Building a superpotential for a sum of inverse powers in two dimensions, one function at a time

In the continuum in two dimensions, H = −∇² + V(r) (ħ = 1, mass ½), with V(r) = −1/√r − 0.5/r. Bound the lowest level E with m = 0 and with |m| = 2 by factorizing H. Errors are relative to the binding energy.

Bounds are rounded outwards (lower ones down, upper ones up). Errors come from the printed numbers, unless stated otherwise.

For m = 0 and any φ(r), let A = d/dr − 1/(2r) + φ. On reduced radial functions H = A†A + L, where L = V + φ′ + φ/r − φ², so E ≥ inf L (Barta), as A†A ≥ 0. If the solution of Au = 0 has a finite norm and energy, it gives the upper bound ⟨L⟩. Maximizing inf L is a convex problem. Of 28 candidate terms, each step adds the one that does best and can be rounded and proved in interval arithmetic, with near ties going to the shorter formula. A few of the others, picked by rank, are compared with it, using unrounded and uncertified optima. The tables give each step's bounds, L at a few radii, and the time to round and prove the lower bound. Errors are measured from the middle of the node count's interval.

1. Alone, a constant leaves an error of 12%. Using 1/(5 + r) instead would make it 2.1 times as large, and using e^(−0.2r) instead would make it 2.2 times as large. With φ = 0.9, L = 0.4/r − 1/√r − 0.81 ≥ −1.44, tightest at r ≈ 0.64. Here u = √r exp(−0.9r).
2. Adding 1/(0.5 + r) removes 90% of the error. That gain would be 90% as large with e^(−2r), 69% with r e^(−0.25r²) and under 1% with 1/√r. With φ = 0.96 − 0.162/(0.5 + r), L = 0.46/r − 1/√r − 0.9216 − 0.162/(r(0.5 + r)) + 0.31104/(0.5 + r) + 0.135756/(0.5 + r)² ≥ −1.302, tightest at r ≈ 0.98. Here u = √r (0.5 + r)^(0.162) exp(−0.96r).
3. Adding e^(−2r) removes 52% of the error. That gain would be 73% as large with r/√(25 + r²), 62% with 1/(5 + r) and 1.3% with 1/√r. With φ = 1.02 − 0.28/(0.5 + r) + 0.156e^(−2r), L = 0.52/r − 1/√r − 1.0404 − 0.28/(r(0.5 + r)) + 0.5712/(0.5 + r) + 0.2016/(0.5 + r)² + 0.156e^(−2r)/r − 0.63024e^(−2r) + 0.08736e^(−2r)/(0.5 + r) − 0.024336e^(−4r) ≥ −1.2944, tightest at r ≈ 0.093 and 0.78.
4. Adding r e^(−25r²) removes 40% of the error. That gain would be 72% as large with r/√(0.25 + r²). With φ = 1.017 − 0.275/(0.5 + r) + 0.1434e^(−2r) + 0.038r e^(−25r²), φ′ = 1.1/(1 + 2r)² − 0.2868e^(−2r) + (0.038 − 1.9r²)e^(−25r²) and L ≥ −1.2916, tightest at r ≈ 0.27, 0.85 and 2.5.

A validated node count gives −1.2873710 < E < −1.2873709.
step | lower | error | upper | error | L(0.06) | L(0.41) | L(0.97) | L(1.9) | L(4) | time
1 | −1.44 | 12% | −1.2789 | 0.66% | 1.77 | −1.40 | −1.41 | −1.32 | −1.21 | 5 ms
2 | −1.302 | 1.1% | −1.28725 | 0.0094% | −1.171 | −1.290 | −1.302 | −1.287 | −1.240 | 20 ms
3 | −1.2944 | 0.55% | −1.287335 | 0.0028% | −1.2605 | −1.2856 | −1.2936 | −1.2921 | −1.2893 | 40 ms
4 | −1.2916 | 0.33% | −1.287351 | 0.0015% | −1.2741 | −1.2872 | −1.2913 | −1.2908 | −1.2863 | 80 ms

Refitting without one term multiplies the final unrounded error by 46 (a constant), 6.6 (1/(0.5 + r)), 2.9 (e^(−2r)) and 1.6 (r e^(−25r²)). At step 3 the dual optimum (uncertified), the lowest-energy distribution that these terms can't rule out, puts probabilities 0.060, 0.778 and 0.162 at r ≈ 0.0912, 0.804 and 2.73. Its ⟨r⟩ ≈ 1.07 and ⟨V⟩ ≈ −2.01 compare with the true 1.14 and −2.00.

For |m| = 2, L = V + φ′ + 5φ/r − φ².

1. Alone, a constant leaves an error of 2.8%. Using 1/(20 + r) instead would make it 2.6 times as large, and using 1/r^(1/4) instead would make it 2.6 times as large. With φ = 0.36, L = 1.3/r − 1/√r − 0.1296 ≥ −0.322, tightest at r ≈ 6.8. Here u = r^(5/2) exp(−0.36r).
2. Adding 1/(5 + r) removes 97% of the error. That gain would be 97% as large with r/√(100 + r²). With φ = 0.455 − 1.2298/(5 + r), L = 1.775/r − 1/√r − 0.207025 − 6.149/(r(5 + r)) + 1.119118/(5 + r) − 0.28260804/(5 + r)² ≥ −0.31345, tightest at r ≈ 3.0 and 8.9. Here u = r^(5/2) (5 + r)^(1.2298) exp(−0.455r).
3. Adding e^(−0.2r) removes 86% of the error. That gain would be 93% as large with r e^(−0.5r). With φ = 0.483 − 1.792/(5 + r) + 0.07682e^(−0.2r), L = 1.915/r − 1/√r − 0.233289 + 0.3841e^(−0.2r)/r − 0.08957212e^(−0.2r) − 8.96/(r(5 + r)) + 1.731072/(5 + r) − 0.0059013124e^(−0.4r) + 0.27532288e^(−0.2r)/(5 + r) − 1.419264/(5 + r)² ≥ −0.313216, tightest at r ≈ 3.0 and 8.1.

A validated node count gives −0.313177385 < E < −0.313177384.
step | lower | error | upper | error | L(2) | L(5.1) | L(7.8) | L(11) | L(20) | time
1 | −0.322 | 2.8% | −0.31251 | 0.21% | −0.1867 | −0.3175 | −0.3210 | −0.3129 | −0.2882 | 6 ms
2 | −0.31345 | 0.087% | −0.3131756 | 0.00057% | −0.31174 | −0.31313 | −0.31340 | −0.31327 | −0.30987 | 20 ms
3 | −0.313216 | 0.012% | −0.313177315 | 0.000022% | −0.31216 | −0.313152 | −0.313215 | −0.313192 | −0.313183 | 60 ms

At step 3 the dual optimum (uncertified), the lowest-energy distribution that these terms can't rule out, puts probabilities 0.110, 0.815 and 0.075 at r ≈ 3.05, 7.92 and 17.9. Its ⟨r⟩ ≈ 8.13 and ⟨V⟩ ≈ −0.442 compare with the true 8.20 and −0.441.

These factorizations alone put the excitation energy between 0.9741 and 0.9785.